How many s, p, d, f and g electrons does Bi²²⁺ have?

The bismuth ion Bi²²⁺ has 61 electrons and a fixed nucleus, with H = Σᵢ(−½∇ᵢ² − 83/rᵢ) + W (continuum, nonrelativistic, atomic units), where W sums 1/rᵢⱼ over 1830 pairs. Let n count the electrons with orbital angular momentum l. Bound ⟨n⟩ in an exact ground state, of energy E.

Bounds are rounded outwards (lower ones down, upper ones up). The gap and percentages come from the printed numbers.

The Hartree–Fock determinant [Kr] 4d¹⁰ 4f¹⁴ 5s ²S gives E ≤ −19909. So for any number t, a lower bound L on H + tn gives, in the ground state, t⟨n⟩ ≥ L − E ≥ L + 19909. Smearing the 61 electrons to Gaussians of width s lowers their repulsion, and their difference from a screening charge (charges q shaped like exp(−r²/a²)) has a positive Coulomb energy. Dropping that square gives Onsager's inequality W ≥ Σᵢu(rᵢ) − D, with u(r) = maxₛ[Σq erf(r/√(a² + s²))/r − 1/(√(2π)s)] and D = ΣΣqq′/√(π(a² + a′²)). That leaves independent electrons, whose lowest levels we add up. At t = 0, (q, a) = (1.8, 0.018), (5.8, 0.051), (16.7, 0.13), (36.5, 0.36) gives D ≤ 6585.75 (the unrounded sum of self-energies near 71.8, 263, 856, 1476 and cross terms near 218, 258, 206, 783, 657, 1797). At a few radii, with one term for each Gaussian and the smeared electron's self-energy last, adding the terms as rounded:

r | best s | u(r) | screened charge 83 − ru
0.01 | 0.012 | 88 + 123 + 144 + 114 − 33 = 436 | 78.6
0.03 | 0.018 | 54 + 110 + 141 + 114 − 22 = 397 | 71.1
0.1 | 0.038 | 18.0 + 56.5 + 117.5 + 110.9 − 10.5 = 292.4 | 53.8
0.3 | 0.090 | 6.0 + 19.3 + 55.3 + 90.9 − 4.4 = 167.1 | 32.9
1 | 0.37 | 1.80 + 5.80 + 16.69 + 36.28 − 1.08 = 59.49 | 23.5

Lower bounds on the filled levels of −½∇² − 83/r + u are 1s² −3024.27, 2s² −532.52, 2p⁶ −515.55, 3s² −144.54, 3p⁶ −136.09, 3d¹⁰ −119.89, 4s² −48.41, 4p⁶ −44.58, 4d¹⁰ −37.37, 4f¹⁴ −27.49, 5s −22.62, so E ≥ −13656.88 − 6585.75 ≥ −20243. That gap, 334 or 1.7% of the upper bound's size, gets divided by t, so t can't be small, while a large t distorts the atom.

The term tn shifts every level of one l by t, so t > 0 bounds the count from below and t < 0 from above. Each time the screening is refitted and the levels are refilled. An l that the determinant leaves empty is only lowered. The table has the best t tried from a round series, and, if that gives information, a smaller and a larger one.

l | t | L | count
s | 200 | −19133 | ≥ 3.8
s | 500 | −17933 | ≥ 3.9
s | 1000 | −16880 | ≥ 3.0
s | −20 | −20448 | ≤ 27.0
s | −50 | −20990 | ≤ 21.7
s | −100 | −22550 | ≤ 26.5
p | 50 | −19482 | ≥ 8.5
p | 100 | −18882 | ≥ 10.2
p | 200 | −18113 | ≥ 8.9
p | −20 | −20687 | ≤ 38.9
p | −50 | −21660 | ≤ 35.1
p | −100 | −23840 | ≤ 39.4
d | 50 | −19541 | ≥ 7.3
d | 100 | −19041 | ≥ 8.6
d | 200 | −18788 | ≥ 5.6
d | −20 | −20735 | ≤ 41.3
d | −50 | −21786 | ≤ 37.6
d | −100 | −23917 | ≤ 40.1
f | 3000 | −20087 | ≥ −0.1 (no information)
f | −15 | −20460 | ≤ 36.8
f | −30 | −20733 | ≤ 27.5
f | −70 | −21956 | ≤ 29.3
g | −15 | −20247 | ≤ 22.6
g | −30 | −20394 | ≤ 16.2
g | −70 | −21402 | ≤ 21.4

With the s levels raised by 500, (q, a) = (2.5, 0.021), (9.5, 0.069), (18.1, 0.18), (30.3, 0.41) gives D ≤ 6291.24 and, per electron, the lower bounds 1s² −2534.20, 2p⁶ −523.78, 3p⁶ −142.01, 3d¹⁰ −126.25, 4p⁶ −47.78, 4d¹⁰ −40.60, 2s² −40.48, 4f¹⁴ −30.80, 5p⁵ −22.25, so H + tn ≥ −11641.73 − 6291.24 ≥ −17933. Compared with t = 0, the filling has 5 more in 5p, with 2 fewer in 3s, 2 fewer in 4s and 1 fewer in 5s. Hence the s count is ≥ (−17933 + 19909)/500 ≥ 3.9.

With the p levels raised by 100, (q, a) = (2.6, 0.021), (10.2, 0.072), (24, 0.2), (23.8, 0.48) gives D ≤ 6322.43 and, per electron, the lower bounds 1s² −3030.96, 2s² −538.19, 2p⁶ −421.40, 3s² −149.41, 3d¹⁰ −124.94, 4s² −52.14, 4d¹⁰ −41.09, 3p⁶ −41.03, 4f¹⁴ −31.24, 5s² −24.04, 5d⁵ −19.43, so H + tn ≥ −12558.87 − 6322.43 ≥ −18882. Compared with t = 0, the filling has 1 more in 5s and 5 more in 5d, with 6 fewer in 4p. Hence the p count is ≥ (−18882 + 19909)/100 ≥ 10.2.

With the d levels lowered by 50, (q, a) = (3.1, 0.023), (13.7, 0.085), (21.3, 0.23), (22.4, 0.8) gives D ≤ 5469.26 and, per electron, the lower bounds 1s² −3049.39, 2s² −556.88, 2p⁶ −539.95, 3d¹⁰ −193.81, 3s² −168.06, 3p⁶ −159.76, 4d¹⁰ −104.51, 5d¹⁰ −75.33, 4s² −65.28, 6d¹⁰ −64.09, 4p −61.50, so H + tn ≥ −16316.38 − 5469.26 ≥ −21786. Compared with t = 0, the filling has 10 more in 5d and 10 more in 6d, with 5 fewer in 4p, 14 fewer in 4f and 1 fewer in 5s. Hence the d count is ≤ (−21786 + 19909)/(−50) ≤ 37.6.

Taking the best rows, and that each count lies between 0 and 61:

l | determinant | certified
s | 2 + 2 + 2 + 2 + 1 | 3.9 to 21.7
p | 6 + 6 + 6 | 10.2 to 35.1
d | 10 + 10 | 8.6 to 37.6
f | 14 | 0.0 to 27.5
g | 0 | 0.0 to 16.2

The lower bounds account for 22.7 of the 61 electrons, or 37%. The table shows a positive mean count for s, p and d, and leaves that open for f and g.